A sum of squares for the cluster model in a field on an infinite decorated chain of three sites per cell

Each site has a spin ½ with Pauli matrices X, Y, Z, and a string is a product of these. H is the sum of h over all shifts of the site numbers by multiples of 3. Enclose the ground-state energy per cell, e₀, for
  (a) h = −3Z₁Z₂X₄Z₅Z₆Z₇ − 3Z₂Z₄X₅Z₇Z₈Z₉ − 3Z₂Z₄X₆ − 2X₁ − 2X₂ − 2X₃
  (b) h = −2Z₁Z₂X₄Z₅Z₆Z₇ − 2Z₂Z₄X₅Z₇Z₈Z₉ − 2Z₂Z₄X₆ − X₁ − X₂ − X₃

Bounds are rounded outwards (lower ones down, upper ones up). Unless stated otherwise, percentages come from the rounded numbers as printed.

(a) Giving each term its own lowest eigenvalue, e₀ ≥ −15. The aim is to write the energy as a constant plus squares A†A, whose means cannot be negative. H is unchanged by shifts. Average the ground state over them, and write ≃ between operators that then have equal means. In A†A, two strings with real coefficients leave a cross term only if they commute, and a relative factor i reverses that. Take
  A₁ = 4 − 3Z₅Z₇X₉ − 3X₇ − 2iZ₂Z₄X₅Y₇Z₈Z₉
    A₁†A₁ = 38 − 24Z₅Z₇X₉ − 24X₇ + 12Z₂Z₄Y₅X₇Z₈Y₉ − 12Z₂Z₄X₅Z₇Z₈Z₉ ≃ 38 − 24Z₂Z₄X₆ − 24X₁ + 12Z₂Z₄Y₅X₇Z₈Y₉ − 12Z₂Z₄X₅Z₇Z₈Z₉
  A₂ = 8X₂ − 3X₃ + 8iY₂Z₄X₆
    A₂†A₂ = 137 − 48X₂X₃ − 128Z₂Z₄X₆
  A₃ = 6 − 3Z₂Z₄X₅Z₇Z₈Z₉ − 2Z₄Z₅X₇Z₈Z₉Z₁₀ − 2X₈ − 2X₉ + iZ₅Y₇X₉
    A₃†A₃ = 58 − 36Z₂Z₄X₅Z₇Z₈Z₉ − 24Z₄Z₅X₇Z₈Z₉Z₁₀ − 24X₈ − 24X₉ + 12Z₂Y₅Y₇Z₁₀ − 6Z₂Z₄Y₅X₇Z₈Y₉ + 8X₈X₉ ≃ 58 − 36Z₂Z₄X₅Z₇Z₈Z₉ − 24Z₁Z₂X₄Z₅Z₆Z₇ − 24X₂ − 24X₃ + 12Z₂Y₅Y₇Z₁₀ − 6Z₂Z₄Y₅X₇Z₈Y₉ + 8X₂X₃
  A₄ = 2 − Z₄Z₅X₇Z₈Z₉Z₁₀ − X₁₀ − Z₂Y₅Y₇Z₁₀
    A₄² = 7 − 4Z₄Z₅X₇Z₈Z₉Z₁₀ − 4X₁₀ − 4Z₂Y₅Y₇Z₁₀ + 2Z₂Z₄X₅Z₇Z₈Z₉ ≃ 7 − 4Z₁Z₂X₄Z₅Z₆Z₇ − 4X₁ − 4Z₂Y₅Y₇Z₁₀ + 2Z₂Z₄X₅Z₇Z₈Z₉
Let W = 3A₁†A₁ + A₂†A₂ + 6A₃†A₃ + 18A₄², and compare it with the energy term by term:
operator | coefficient in W | in 72h
Z₁Z₂X₄Z₅Z₆Z₇ | 6·(−24) + 18·(−4) = −216 | −216
Z₂Z₄X₅Z₇Z₈Z₉ | 3·(−12) + 6·(−36) + 18·2 = −216 | −216
Z₂Z₄X₆ | 3·(−24) − 128 = −200 | −216
X₁ | 3·(−24) + 18·(−4) = −144 | −144
X₂ | 6·(−24) = −144 | −144
X₃ | 6·(−24) = −144 | −144
Z₂Z₄Y₅X₇Z₈Y₉ | 3·12 + 6·(−6) = 0 | 0
X₂X₃ | −48 + 6·8 = 0 | 0
Z₂Y₅Y₇Z₁₀ | 6·12 + 18·(−4) = 0 | 0
1 | 3·38 + 137 + 6·58 + 18·7 = 725 | 0
So 72h ≃ W − 725 − 16Z₂Z₄X₆. As ⟨W⟩ ≥ 0 and no string's mean exceeds 1 in size, e₀ ≥ (−725 − 16)/72 = −247/24 ≥ −10.2917.

For an upper bound, start from the uniform mixture with Z₂Z₄X₆ = Z₁Z₂X₄Z₅Z₆Z₇ = Z₂Z₄X₅Z₇Z₈Z₉ = 1, repeated every three sites. With c = cos θ and s = sin θ, U = exp(iθG/2) has U†PU = cP + i·sPG if P anticommutes with G. Apply U, with all its repeats, for
  G = Z₁Z₂X₄Z₅Y₆Z₇, c₁ = 24/25, s₁ = −7/25
Only products of the fixed strings have nonzero means in the starting state, so ⟨Z₁Z₂X₄Z₅Z₆Z₇⟩ = ⟨Z₂Z₄X₅Z₇Z₈Z₉⟩ = c₁ = 24/25, ⟨Z₂Z₄X₆⟩ = 1, ⟨X₁⟩ = ⟨X₂⟩ = 0, ⟨X₃⟩ = −s₁ = 7/25. This gives ⟨h⟩ = −3·(24/25) − 3·(24/25) − 3 − 2·(7/25) = −9.32.

Hence −10.2917 ≤ e₀ ≤ −9.32, a gap of 10% of the trial energy's depth below the spectrum's mean (at 0). A ring of 12 sites gives −9.624 (uncertified). Of the unrounded lower bound's slack in that ring, in shares rounded to add up, the squares in turn hold 10%, 17%, 43%, 29%, and the leftover terms 1%.

(b) Term by term, e₀ ≥ −9. Average as before. Take
  A₁ = 1 − Z₂Y₅Y₇Z₁₀
    A₁² = 2 − 2Z₂Y₅Y₇Z₁₀
  A₂ = X₁ − 5X₅ + X₆ − 5iY₅Z₇X₉
    A₂†A₂ = 52 − 10X₁X₅ + 2X₁X₆ − 10X₅X₆ − 50Z₅Z₇X₉ ≃ 52 − 10X₁X₅ + 2X₁X₆ − 10X₂X₃ − 50Z₂Z₄X₆
  A₃ = 9 − 4Z₂Z₄X₅Z₇Z₈Z₉ − 4Z₄Z₅X₇Z₈Z₉Z₁₀ − 2X₄ − 2X₈ − 2X₉
    A₃² = 125 − 72Z₂Z₄X₅Z₇Z₈Z₉ − 72Z₄Z₅X₇Z₈Z₉Z₁₀ − 36X₄ − 36X₈ − 36X₉ + 32Z₂Y₅Y₇Z₁₀ + 8X₄X₈ + 8X₄X₉ + 8X₈X₉ ≃ 125 − 72Z₂Z₄X₅Z₇Z₈Z₉ − 72Z₁Z₂X₄Z₅Z₆Z₇ − 36X₁ − 36X₂ − 36X₃ + 32Z₂Y₅Y₇Z₁₀ + 8X₁X₅ + 8X₁X₆ + 8X₂X₃
  A₄ = 3X₄ − X₉ + 3iZ₂Y₄X₆
    A₄†A₄ = 19 − 6X₄X₉ − 18Z₂Z₄X₆ ≃ 19 − 6X₁X₆ − 18Z₂Z₄X₆
Let W = 80A₁² + 4A₂†A₂ + 5A₃² + 8A₄†A₄:
operator | in W | in 180h
Z₁Z₂X₄Z₅Z₆Z₇ | 5·(−72) = −360 | −360
Z₂Z₄X₅Z₇Z₈Z₉ | 5·(−72) = −360 | −360
Z₂Z₄X₆ | 4·(−50) + 8·(−18) = −344 | −360
X₁ | 5·(−36) = −180 | −180
X₂ | 5·(−36) = −180 | −180
X₃ | 5·(−36) = −180 | −180
Z₂Y₅Y₇Z₁₀ | 80·(−2) + 5·32 = 0 | 0
X₁X₅ | 4·(−10) + 5·8 = 0 | 0
X₁X₆ | 4·2 + 5·8 + 8·(−6) = 0 | 0
X₂X₃ | 4·(−10) + 5·8 = 0 | 0
1 | 80·2 + 4·52 + 5·125 + 8·19 = 1145 | 0
So 180h ≃ W − 1145 − 16Z₂Z₄X₆. Thus e₀ ≥ (−1145 − 16)/180 = −6.45.

For an upper bound, start from the uniform mixture with Z₂Z₄X₆ = Z₁Z₂X₄Z₅Z₆Z₇ = Z₂Z₄X₅Z₇Z₈Z₉ = 1, repeated every three sites. Apply U, with all its repeats, for
  G = Z₁Z₂X₄Z₅Y₆Z₇, c₁ = 24/25, s₁ = −7/25
Then ⟨Z₁Z₂X₄Z₅Z₆Z₇⟩ = ⟨Z₂Z₄X₅Z₇Z₈Z₉⟩ = c₁ = 24/25, ⟨Z₂Z₄X₆⟩ = 1, ⟨X₁⟩ = ⟨X₂⟩ = 0, ⟨X₃⟩ = −s₁ = 7/25. This gives ⟨h⟩ = −2·(24/25) − 2·(24/25) − 2 − 7/25 = −6.12.

Hence −6.45 ≤ e₀ ≤ −6.12, a gap of 5.4% of the trial energy's depth below the spectrum's mean (at 0). A ring of 12 sites gives −6.229. The squares hold 10%, 21%, 50%, 19%, and the leftover terms under 1%.